Two proposed lower bounds for masses 3, 1 and 1 and charges −1, −1 and 12

In the 3D continuum (ħ = 1), three particles with masses 3, 1 and 1 and charges −1, −1 and 12 have
H = p₁²/6 + p₂²/2 + p₃²/2 + 1/r₁₂ − 12/r₁₃ − 12/r₂₃.
E is the bottom of the spectrum at zero total momentum, with no exchange symmetry imposed.
Test these claims.
(a) Particle 1 has at least −54, and screens particle 2's attraction from 12 to 11, so E ≥ −54 − (1/2)·11²/2.
(b) Give each attracted particle half of p₃²/2, for reduced masses 1.2 and 2/3, and drop the repulsion: E ≥ −1.2·12²/2 − (2/3)·12²/2.

Final and intermediate bounds are rounded outwards (lower ones down, upper ones up), with their coefficients rounded in the safe direction and the masses around a fixed centre up. Gaps come from the printed bounds.

1. A trial state. Any state's mean energy bounds E from above. Put r₁₂ = x + y, r₁₃ = x + z, r₂₃ = y + z, with volume r₁₂r₁₃r₂₃ dx dy dz. For the weight exp(−αx − βy − γz), let Π = αβγ. In units of 1/Π³, the overlap (the integral of 1) is 2(α + β + γ)(αβ + αγ + βγ) − 4Π, and the integral of 1/r₁₂ is 2α²β² + (α + β + γ)Π. By parts, ψ = e^(−F) has ⟨p²⟩ = ⟨∇²F⟩/2. Take ψ = exp(−3r₁₂/2 − 9r₁₃/2 − 5r₂₃/2).
ψ² has (α, β, γ) = (12, 8, 14), Π = 1344 and overlap 2·34·376 − 4·1344 = 20192. 1/r₁₂ gives 2·96² + 45696 = 64128, 1/r₁₃ gives 2·168² + 45696 = 102144 and 1/r₂₃ gives 2·112² + 45696 = 70784.
Then p₁² gives (3/2)·64128 + (9/2)·102144 = 555840, p₂² gives (3/2)·64128 + (5/2)·70784 = 273152 and p₃² gives (9/2)·102144 + (5/2)·70784 = 636608. The kinetic energy is (1/6)·555840 + (1/2)·273152 + (1/2)·636608 = 547520 and the net attraction is −64128 + 12·102144 + 12·70784 = 2011008.
Multiplying the exponents by λ gives ⟨H⟩ ≤ 27.1157λ² − 99.5942λ. At λ ≈ 1.836, E ≤ −99.5942²/(4·27.1157) ≤ −91.450.

2. A bound that holds. Since p₃² = (p₁ + p₂)² = 0.22p₁² − 11p₂²/39 + (50/39)(0.78p₁ + p₂)², the kinetic energy is at least that of masses 1.81 and 1.40 around a fixed centre. Without 1/r₁₂ the ground state is exp(−21.72r₁₃ − 16.8r₂₃), at −130.32 − 100.8 = −231.12, and the next level is 75.6 higher. The bare ground state has ⟨r₁₂⟩ = 3/43.44 + 3/33.6 − (3·21.72² + 7·21.72·16.8 + 3·16.8²)/(2·38.52³) ≤ 0.1163, so by Cauchy–Schwarz 1/r₁₂ is at least 1/0.1163 times its projector. That lifts this one state and leaves the next level where it is.
E ≥ −231.12 + min(1/0.1163, 75.6) ≥ −222.522.

3. The claims.
(a) comes to −84.25, and is false: the trial state lies at least 7.2 below it. By Newton's theorem 1/r₂₃ is the most that a spherical cloud can repel, so this is an upper bound.
(b) comes to −134.4, and is sound. The two atoms don't commute, but a sum of operators is at least the sum of their minima.

Result: −134.4 ≤ E ≤ −91.450. Relative to the trial state's total binding, 91.450, the gaps are 143% (Bazley) and 47.0% (claim (b)).